A particle in a wavy disc with the harmonics 3 and 6

A hard wall follows (1.25ρ cos t, ρ sin t), with ρ = 1 + 0.05 cos 3t + 0.02 cos 6t. Bound the lowest eigenvalue λ of the continuum −∇² inside.

Bounds, including those on the sums u and v, are rounded outwards (lower ones down, upper ones up). Percentages come from the printed bounds.

The area is 1.2518125π, so Faber–Krahn gives λ ≥ 4.619. In polar coordinates, these two sums solve −∇²ψ = k²ψ exactly, for k = 2.16 and 2.2:

u = J₀(2.16r) − 0.04 J₁(2.16r) cos θ + 0.33 J₂(2.16r) cos 2θ + 0.28 J₃(2.16r) cos 3θ − 0.22 J₄(2.16r) cos 4θ − 0.02 J₅(2.16r) cos 5θ + 5.9 J₆(2.16r) cos 6θ
v = J₀(2.2r) − 0.04 J₁(2.2r) cos θ + 0.32 J₂(2.2r) cos 2θ + 0.25 J₃(2.2r) cos 3θ − 0.22 J₄(2.2r) cos 4θ − 0.08 J₅(2.2r) cos 5θ + 5.1 J₆(2.2r) cos 6θ

Along the part of the wall that symmetry doesn't repeat, with each term rounded to three decimals and left out if that gives zero:

t | r, θ | u on the wall | v on the wall
0° | 1.338, 0.0° | −0.220 − 0.015 + 0.159 + 0.081 − 0.026 − 0.001 + 0.055 = 0.033 | −0.240 − 0.014 + 0.155 + 0.075 − 0.027 − 0.003 + 0.052 = −0.002
15° | 1.278, 12.1° | −0.169 − 0.017 + 0.143 + 0.060 − 0.015 + 0.013 = 0.015 | −0.190 − 0.016 + 0.140 + 0.055 − 0.016 − 0.001 + 0.012 = −0.016
30° | 1.169, 24.8° | −0.060 − 0.018 + 0.096 + 0.017 + 0.003 − 0.022 = 0.016 | −0.083 − 0.017 + 0.094 + 0.015 + 0.003 + 0.001 − 0.021 = −0.008
45° | 1.092, 38.7° | 0.024 − 0.017 + 0.031 − 0.023 + 0.012 − 0.011 = 0.016 | 0.001 − 0.016 + 0.030 − 0.022 + 0.013 + 0.001 − 0.011 = −0.004
60° | 1.036, 54.2° | 0.090 − 0.013 − 0.042 − 0.045 + 0.009 + 0.011 = 0.010 | 0.067 − 0.013 − 0.041 − 0.042 + 0.009 + 0.011 = −0.009
75° | 0.983, 71.5° | 0.154 − 0.007 − 0.100 − 0.034 − 0.003 + 0.004 = 0.014 | 0.132 − 0.007 − 0.099 − 0.032 − 0.003 − 0.001 + 0.003 = −0.007
90° | 0.980, 90.0° | 0.157 − 0.125 − 0.009 − 0.010 = 0.013 | 0.135 − 0.124 − 0.010 − 0.009 = −0.008
105° | 1.055, 108.5° | 0.067 + 0.007 − 0.108 + 0.041 − 0.003 + 0.005 = 0.009 | 0.045 + 0.007 − 0.107 + 0.038 − 0.003 + 0.001 + 0.005 = −0.014
120° | 1.143, 125.8° | −0.033 + 0.012 − 0.046 + 0.056 + 0.012 + 0.019 = 0.020 | −0.055 + 0.012 − 0.045 + 0.052 + 0.013 + 0.018 = −0.005
135° | 1.172, 141.3° | −0.064 + 0.015 + 0.033 + 0.027 + 0.015 − 0.016 = 0.010 | −0.087 + 0.015 + 0.032 + 0.025 + 0.016 − 0.002 − 0.016 = −0.017
150° | 1.169, 155.2° | −0.060 + 0.018 + 0.096 − 0.017 + 0.003 − 0.022 = 0.018 | −0.083 + 0.017 + 0.094 − 0.015 + 0.003 − 0.001 − 0.021 = −0.006
165° | 1.191, 167.9° | −0.084 + 0.019 + 0.137 − 0.052 − 0.012 + 0.009 = 0.017 | −0.106 + 0.018 + 0.135 − 0.048 − 0.013 + 0.001 + 0.008 = −0.005
180° | 1.212, 180.0° | −0.106 + 0.019 + 0.152 − 0.067 − 0.019 + 0.032 = 0.011 | −0.128 + 0.018 + 0.149 − 0.062 − 0.020 + 0.002 + 0.031 = −0.010

A fine grid with a bound on the second derivative proves u ≥ 0.0079 and v ≤ −0.0020 on the whole wall. As v(0) = 1, a nodal domain of v lies inside, so λ ≤ 2.2² = 4.84. If u were negative somewhere inside, that nodal domain would have the level 2.16², and so by Faber–Krahn an area of at least 1.239π. For r ≤ 0.15, |Jₘ(x)| ≤ (x/2)ᵐ/m! gives u ≥ J₀(0.324) − 0.012 > 0. The remaining area 1.2293125π is too small. So u is positive, and by Barta λ ≥ 2.16² = 4.6656. Linear programs for the coefficients, which must leave a margin for the gaps in the grid, give:

highest order | lower | upper | gap/upper | time
0 | 3.23 | 6.14 | 47% | 0.1 s
1 | 3.54 | 6.03 | 41% | 0.2 s
2 | 4.21 | 5.10 | 17% | 0.2 s
4 | 4.61 | 4.93 | 6.5% | 0.3 s
7 | 4.737 | 4.812 | 1.6% | 0.5 s
11 | 4.7699 | 4.7782 | 0.17% | 1.0 s
17 | 4.7731 | 4.7749 | 0.038% | 1.5 s

The best lower bound, 4.7731, beats Faber–Krahn by 3.3%.